Bounds on the spread of a π₁ hole in pyridine-2-thione

Pyridine-2-thione, C₅H₅NS, is the planar ring NH–C(S)–CH–CH–CH–CH, numbered 1 to 6 in that order, with S7 on C2. The ring atoms lie on a circle in the yz plane, with z pointing from its centre to N1 and numbers increasing from +z towards +y, and outside bonds are radial. It has N1–C2 = 1.38, C2–C3 = 1.44, C3–C4 = 1.37, C4–C5 = 1.43, C5–C6 = 1.37, C6–N1 = 1.36, C2–S7 = 1.68, N–H = 1.01 and C–H = 1.09 Å. Ĥ is the Coulomb Hamiltonian of 8 π electrons (50 more are frozen) in 7 orbitals: π₁² π₂² π₃² π₄² of Hartree–Fock (RHF) in cc-pVDZ, and the 3 virtual π combinations closest to the STO-3G space. Its rounded integrals define a finite-basis problem, not the continuum one. Energies are in eV, with totals counted from E(RHF) = −644.241 Eh. The Fock levels are π₁ −16.41 (49% on N1), π₂ −11.82 (36% on C4), π₃ −11.09 (24% on C2), π₄ −7.59 (57% on S7), π₅ 4.25 (32% on C4), π₆ 5.82 and π₇ 10.92 (24% on C4). Percentages are uncertified weights of orbitals on atoms and, below, of vectors in excitations i → a of the RHF determinant (only the largest are listed).

ψ is the lowest of 490 ¹A′ states (in Cs). An electron is suddenly removed from π₁. Bound the probability F(t) that the ion is left less than t above ψ, from k Lanczos steps on the normalized hole state. Their diagonal and off-diagonal elements a_k and b_k are fixed by its first 2k energy moments (ψ comes from an untimed, verified diagonalization). Bounds are rounded outwards. Widths are taken from the printed bounds; other table entries, intermediate steps and diagnostics use unrounded values.

The π₁ spin orbital has occupation 0.9895, and its hole spreads over 784 ²A″ states with mean a₁ = 16.516, against Koopmans' 16.41. The variance, b₁² = 4.079², is 15% π₁ π₂ → π₅, 14% π₁ π₄ → π₅ and 12% π₁ π₃ → π₆. By Cantelli, F(9) ≤ 4.079²/(4.079² + 7.516²) ≈ 0.228 and F(33) ≥ 16.484²/(4.079² + 16.484²) ≈ 0.942.

With a₂ = 24.969 and b₂ = 7.719, the orthonormal polynomials at t = 21 are p₁ = 4.484/4.079 = 1.0993 and p₂ = (−3.969×1.0993 − 4.079)/7.719 = −1.0937. So a line at 21 can hold at most 1/(1 + 1.0993² + 1.0937²) ≈ 0.294. It does so when the Lanczos matrix is extended to 3×3 with the diagonal element 21 − 7.719×1.0993/(−1.0937) ≈ 28.8, which gives the rounded weights 0.6871 at 14.1, 0.2937 at 21 and 0.0191 at 35.2. By the Chebyshev–Markov–Stieltjes inequalities, its weight below t, without and with that line, encloses the true one: F(21) is in [0.687, 0.981]. No gap is needed.

The chain goes on with (a, b) = (31.2, 10.7), (35.3, 12.6), …, and 32 steps take 8 ms. The table bounds F(t), and its last row the most that any cell of a fine partition of the energy axis can hold:
t | k = 1 | k = 2 | k = 4 | k = 8 | k = 16 | k = 32
9 | [0, 0.228] | [0, 0.066] | [0, 0.009] | [0, 0.003] | [0, 0.001] | [0, 0.001]
13 | [0, 0.574] | [0, 0.418] | [0, 0.296] | [0, 0.258] | [0.002, 0.165] | [0.005, 0.051]
15 | [0, 0.879] | [0, 0.877] | [0.116, 0.776] | [0.191, 0.732] | [0.341, 0.654] | [0.387, 0.624]
17 | [0.013, 1] | [0.249, 0.946] | [0.450, 0.870] | [0.504, 0.834] | [0.553, 0.792] | [0.626, 0.712]
19 | [0.270, 1] | [0.542, 0.965] | [0.593, 0.943] | [0.638, 0.918] | [0.696, 0.885] | [0.746, 0.858]
21 | [0.547, 1] | [0.687, 0.981] | [0.713, 0.971] | [0.759, 0.954] | [0.810, 0.928] | [0.850, 0.903]
25 | [0.812, 1] | [0.820, 1] | [0.879, 0.990] | [0.898, 0.985] | [0.918, 0.978] | [0.935, 0.971]
33 | [0.942, 1] | [0.967, 1] | [0.976, 1] | [0.981, 0.999] | [0.985, 0.999] | [0.989, 0.998]
any one line | ≤ 1 | ≤ 0.91 | ≤ 0.72 | ≤ 0.64 | ≤ 0.53 | ≤ 0.33

Diagonalization (uncertified) finds the main lines 0.23 at 13.38 (20% π₁ hole), 0.18 at 13.98 (16% π₁ hole), 0.21 at 15.10 (28% π₂ π₄ → π₅) and 0.070 at 17.39 (17% π₂ π₄ → π₅). The widest interval left, at t = 15, is 0.10 eV from the line at 15.10. At k = 32, the moments prove that no state of the ion holds half of the π₁ hole, so the orbital picture fails for it.

For each hole, the same bounds on F at a window's two ends bound the weight in it:
hole | occupation | a₁ | b₁ | k | heaviest Ritz line | window | weight in it
π₁ | 0.989 | 16.52 | 4.08 | 32 | 0.258 at 13.84 | 12 to 16 | [0.573, 0.659]
π₂ | 0.975 | 12.20 | 3.51 | 32 | 0.720 at 10.87 | 9 to 13 | [0.790, 0.830]
π₃ | 0.976 | 11.53 | 2.99 | 32 | 0.686 at 10.22 | 8 to 12 | [0.785, 0.787]
π₄ | 0.978 | 7.98 | 3.19 | 32 | 0.916 at 7.12 | 5 to 9 | [0.915, 0.916]